Magnetization steps of spins 3/2 on a 10-site fragment of the simple cubic lattice

All 10 sites have spin s = 3/2. H = Σ J Sᵢ·Sⱼ over 13 bonds:
J = 1 on 1–2, 1–4, 2–3, 2–5, 3–6, 4–5, 4–8, 5–6, 5–7, 5–9, 6–10, 8–9, 9–10
Bound the lowest energy E(S) of each total spin. With M the total Sᶻ, which M are provably the ground state's in H − hM?

Bounds on E(S) are rounded outwards (lower ones down, upper ones up), and the largest ε is rounded up. Gaps, steps and percentages come from the printed numbers.

The polarized state has E(15) = 13×2.25 = 29.25. A magnon Σ uᵢS⁻ᵢ lowers this by ε if εuᵢ = Σⱼ J sⱼ(uᵢ − uⱼ). Here Σⱼ J sⱼ is 3 on {1,3,8,10}, 4.5 on {2,4,6,9}, 7.5 on {5} and 1.5 on {7}, which leads to ε(ε − 3/2)²(ε − 3)(ε − 9/2)(ε − 6)²(ε³ − (33/2)ε² + 72ε − 135/2) = 0. The largest ε is the top root of ε³ − (33/2)ε² + 72ε − 135/2, just under 9.9393. With each spin split into 2s spins 1/2, magnons are bosons whose hard cores and SᶻSᶻ repulsion (J > 0) only raise the energy, so E(15 − k) ≥ 29.25 − 9.9393k, and ε is the saturation field.

For S = 13, split H − 9M into solvable pieces, whose minima add up to a lower bound. S(A) sums the spins on the sites A, and a ⊗ b → c gives the sizes of two spins and of their sum. M′ is a piece's own M:
  S₂·S(1,3) − 4.5M′ is least at 3/2 ⊗ 3 → 7/2: 0 − 4.5×(7/2) = −15.75; likewise S₄·S(1,8), S₆·S(3,10) and S₉·S(8,10)
  0.25 S₅·S(2,4) − M′ is least at 3/2 ⊗ 3 → 7/2: 0.25×0 − 1×(7/2) = −3.5; likewise S₅·S(2,6), S₅·S(4,9) and S₅·S(6,9)
  0.5 S₅·S(2,7,9) − 2.5M′ is least at 3/2 ⊗ 9/2 → 4: 0.5×(−4.25) − 2.5×4 = −12.125; likewise S₅·S(4,6,7)
Bonds in several pieces get their full J: 0.5 + 2×0.25 = 1 on 2–5; 2×0.5 = 1 on 5–7 (and bonds equivalent by symmetry). The pieces' fields total 2×4.5 = 9 on 1, 3, 8, 10; 4.5 + 2.5 + 2×1 = 9 on 2, 4, 6, 9; 2×2.5 + 4×1 = 9 on 5; 2×2.5 = 5 on 7. The field missing on single spins costs at most 4×(3/2) = 6. The sum is −4×15.75 − 4×3.5 − 2×12.125 − 6 = −107.25, so at M = S, E(S) ≥ −107.25 + 9S.

A moment bound minimizes ⟨H⟩ requiring only ⟨O†O⟩ ≥ 0 for spin polynomials O of a given degree (at degree 3, scalars and vectors on connected sites), and that S² acts as S(S+1) in the moments used. From degree 2 it also uses two facts about a sector's lowest state: ⟨[H, Sᵢ·Sⱼ×Sₖ]⟩ = 0, and ⟨[O, [H, O]]⟩ ≥ 0 for O = Σ c Sᵢ·Sⱼ. At S = 13 the sizes are 11 (<0.1 s), 177 (0.1 s) and 630 (0.6 s) moments. Certified bounds on E(S), with the pieces retuned for each S:
S | multiplets | magnons ≥ | pieces ≥ | degree 1 ≥ | degree 2 ≥ | degree 3 ≥ | trial ≤
14 | 9 | 19.310 | 19.050 | −0.558 | 19.249 | 19.310 | 19.311
13 | 45 | 9.371 | 9.828 | −7.842 | 10.354 | 10.502 | 10.508
12 | 165 | −0.568 | 1.194 | −14.406 | 2.637 | 2.872 | 2.896
11 | 485 | −10.508 | −6.866 | −20.307 | −3.876 | −3.592 | −3.542
10 | 1197 | −20.447 | −13.975 | −25.578 | −9.640 | −9.330 | −9.267
9 | 2553 | −30.386 | −19.557 | −30.245 | −14.738 | −14.421 | −14.352
8 | 4785 | −40.326 | −24.292 | −34.327 | −19.209 | −18.900 | −18.830
7 | 7965 | −50.265 | −28.337 | −37.841 | −23.073 | −22.785 | −22.718
6 | 11,845 | −60.204 | −32.077 | −40.805 | −26.345 | −26.087 | −26.024
5 | 15,753 | −70.143 | −35.250 | −43.242 | −29.035 | −28.813 | −28.753
4 | 18,657 | −80.083 | −36.084 | −45.182 | −31.155 | −30.970 | −30.914
3 | 19,425 | −90.022 | −36.750 | −46.664 | −32.728 | −32.575 | −32.526
2 | 17,225 | −99.961 | −36.750 | −47.729 | −33.796 | −33.670 | −33.635
1 | 11,925 | −109.901 | −36.750 | −48.415 | −34.432 | −34.342 | −34.321
0 | 4269 | −119.840 | −36.750 | −48.751 | −34.721 | −34.653 | −34.648

Relative to the spectrum's width, about 29.25 + 34.648 = 63.898, the worst gaps to the trial energies are 133% for magnons (at S = 0), 10% for pieces (at S = 5), 31% for degree 1 (at S = 14), 0.60% for degree 2 (at S = 9) and 0.11% for degree 3 (at S = 8).

M = S is lowest wherever its trial energy − hS is below the lower bound − hS′ of every other spin S′. That proves these steps below saturation:
  M = 0 between h = 0 and −34.342 + 34.648 = 0.306
  M = 1 between h = −34.321 + 34.653 = 0.332 and −33.67 + 34.321 = 0.651
  M = 2 between h = −33.635 + 34.342 = 0.707 and −32.575 + 33.635 = 1.06
  M = 3 between h = −32.526 + 33.67 = 1.144 and −30.97 + 32.526 = 1.556
  M = 4 between h = −30.914 + 32.575 = 1.661 and −28.813 + 30.914 = 2.101
  M = 5 between h = −28.753 + 30.97 = 2.217 and −26.087 + 28.753 = 2.666
  M = 6 between h = −26.024 + 28.813 = 2.789 and −22.785 + 26.024 = 3.239
  M = 7 between h = −22.718 + 26.087 = 3.369 and −18.9 + 22.718 = 3.818
  M = 8 between h = −18.83 + 22.785 = 3.955 and −14.421 + 18.83 = 4.409
  M = 9 between h = −14.352 + 18.9 = 4.548 and −9.33 + 14.352 = 5.022
  M = 10 between h = −9.267 + 14.421 = 5.154 and −3.592 + 9.267 = 5.675
  M = 11 between h = −3.542 + 9.33 = 5.788 and 2.872 + 3.542 = 6.414
  M = 12 between h = 2.896 + 3.592 = 6.488 and 10.502 − 2.896 = 7.606
  M = 13 between h = 10.508 − 2.872 = 7.636 and 19.31 − 10.508 = 8.802
  M = 14 between h = 19.311 − 10.502 = 8.809 and 29.25 − 19.311 = 9.939
The widest of these, at 13/15 of the full M, spans 12% of the saturation field. The graph is bipartite, so Lieb–Mattis gives S = 0 at h = 0 without any numerics.